Building the Kantorovich potential of four electrons on 12 sites of a face-centred cubic lattice

A finite lattice model has four electrons, at most two per site. With coordinates in units of 1/√2, the sites are A (3,1,0), B (1,0,1), C (3,0,1), D (2,1,1), E (4,1,1), F (1,2,1), G (3,2,1), H (0,0,2), J (2,0,2), K (1,1,2), L (3,1,2), M (2,2,2). The Coulomb pair energy 60/r is rounded to w = 60, 42, 35, 30, 27, 23, 20 at squared distances r² = 1, 2, 3, 4, 5, 7, 9. A pair on one site has w = 120. The mean occupations are ρ = A 0.3, B 0.3, C 0.3, D 0.9, E 0.2, F 0.3, G 0.3, H 0.2, J 0.3, K 0.3, L 0.3, M 0.3. A plan is a mixture of configurations (lists of occupied sites) with these means, and V is the least mean repulsion of any plan. No quantum state with these occupations has less.

The pair energies are
    A   B   C   D   E   F   G   H   J   K   L   M
A 120  35  60  60  60  35  60  23  35  30  42  35
B     120  42  60  27  42  30  60  60  60  35  35
C         120  60  60  30  42  27  60  35  60  35
D             120  42  60  60  35  60  60  60  60
E                 120  27  60  20  35  27  60  35
F                     120  42  35  35  60  35  60
G                         120  23  35  35  60  60
H                             120  42  60  27  30
J                                 120  60  60  42
K                                     120  42  60
L                                         120  60
M                                             120

Given any potential u on the sites, call a configuration's repulsion minus its sum of u its net energy. If c is the lowest of the 1221 net energies, averaging gives V ≥ c + Σ u_i ρ_i. Start from the Hartree potential Σ_j w_ij ρ_j, rounded: u = A 206, B 209, C 217, D 285, E 183, F 204, G 216, H 158, J 222, K 222, L 226, M 219. The lowest is CDGK, with c = 292 − 217 − 285 − 216 − 222 = −648, so V ≥ −648 + 907 = 259.

If every lowest configuration has at most k electrons in a set S, but ρ(S) > k, raising u on S by δ gains δ(ρ(S) − k), until a fuller configuration ties. Each step scans many sets for an S with a large gain. It lists the configurations that are lowest, then one that ties with them soonest and its present net energy.
1. S = ABEFGH has ρ = 1.6 but gets 1 from CDGK. BDEM has 2 there, at 259 − 209 − 285 − 183 − 219 = −637, so δ = 11. Now u = (217, 220, 217, 285, 194, 215, 227, 169, 222, 222, 226, 219), c = −659, V ≥ 265.6.
2. S = CHJLM has ρ = 1.4 but gets 1 from BDEM, CDGK. ADJM has 2 there, at 292 − 217 − 285 − 222 − 219 = −651, so δ = 8. Now u = (217, 220, 225, 285, 194, 215, 227, 177, 230, 222, 234, 227), c = −667, V ≥ 268.8.
3. S = BCFJL has ρ = 1.5 but gets 1 from ADJM, BDEM, CDGH, CDGK, CDHM. BCDM has 2 there, at 292 − 220 − 225 − 285 − 227 = −665, so δ = 2. Now u = (217, 222, 227, 285, 194, 217, 227, 177, 232, 222, 236, 227), c = −669, V ≥ 269.8.
4. S = BHJKL has ρ = 1.4 but gets 1 from ADJM, BCDM, BDEM, CDGH, CDGK, CDHM, DEFJ, DFGJ. ABDL has 2 there, at 292 − 217 − 222 − 285 − 236 = −668, so δ = 1. Now u = (217, 223, 227, 285, 194, 217, 227, 178, 233, 223, 237, 227), c = −670, V ≥ 270.2.
5. S = BHJK has ρ = 1.1 but gets 1 from ABDL, ABFL, ADHL, ADJM, BCDM, BDEM, BDFL, CDGH, CDGK, CDHM, DEFJ, DFGJ. DGHJ has 2 there, at 255 − 285 − 227 − 178 − 233 = −668, so δ = 2. Now u = (217, 225, 227, 285, 194, 217, 227, 180, 235, 225, 237, 227), c = −672, V ≥ 270.4.

No set is short now, yet the lowest configurations still can't be mixed into ρ. Maximizing over all potentials at once, a linear program, gives u = (217, 233, 222, 285, 191, 227, 224, 190, 240, 245, 231, 234), c = −684 and V ≥ 270.6. Its lowest configurations do yield a plan, which attains that bound:
probability | configuration | repulsion | sum of u
0.2 | CDGK | 60 + 42 + 35 + 60 + 60 + 35 = 292 | 976
0.1 | ABFL | 35 + 35 + 42 + 42 + 35 + 35 = 224 | 908
0.1 | ADJM | 60 + 35 + 35 + 60 + 60 + 42 = 292 | 976
0.1 | ADKL | 60 + 30 + 42 + 60 + 60 + 42 = 294 | 978
0.1 | BDEM | 60 + 27 + 35 + 42 + 60 + 35 = 259 | 943
0.1 | BDFL | 60 + 42 + 35 + 60 + 60 + 35 = 292 | 976
0.1 | CDHM | 60 + 27 + 35 + 35 + 60 + 30 = 247 | 931
0.1 | DEFJ | 42 + 60 + 60 + 27 + 35 + 35 = 259 | 943
0.1 | DGHJ | 60 + 35 + 60 + 23 + 35 + 42 = 255 | 939
Hence V = 0.2·292 + 0.1·224 + 0.1·292 + 0.1·294 + 0.1·259 + 0.1·292 + 0.1·247 + 0.1·259 + 0.1·255 = 270.6, which is 182.9 below the mean field, ½Σ_ij w_ij ρ_i ρ_j = 453.5. Relative to that 182.9, the gap was 6.3% initially, 2.7% after step 1, 0.44% after step 3, 0.22% after step 4 and 0.11% after step 5.

Since c doesn't depend on ρ, the same u is a tangent bound for every other density:
charge moved | tangent bound | exact | an optimal plan
0.1 from F to G | 270.6 − 0.1·3 = 270.3 | 271.9 | 0.2 CDGK + 0.1 ABFL + 0.1 ADJM + 0.1 ADKL + 0.1 BDEM + 0.1 BDGL + 0.1 CDHM + 0.1 DEFJ + 0.1 DGHJ
0.2 from J to F | 270.6 − 0.2·13 = 268 | 270.75 | 0.25 CDGK + 0.15 ADHM + 0.1 ABFL + 0.1 BDEM + 0.1 BDFL + 0.05 ADFL + 0.05 CDFM + 0.05 DEFJ + 0.05 DEFK + 0.05 DFGJ + 0.05 DFHL
0.2 from K to E | 270.6 − 0.2·54 = 259.8 | 266 | 0.2 CDGH + 0.2 DEJM + 0.1 ABDL + 0.1 ABFL + 0.1 ADFL + 0.1 BDEM + 0.1 CDGK + 0.1 DEFJ
0.6 from D to B | 270.6 − 0.6·52 = 239.4 | 245.1 | 0.2 BCGK + 0.1 ABFL + 0.1 ABJM + 0.1 ABKL + 0.1 BDEM + 0.1 BDHL + 0.1 BEFJ + 0.1 BFGJ + 0.1 CDHM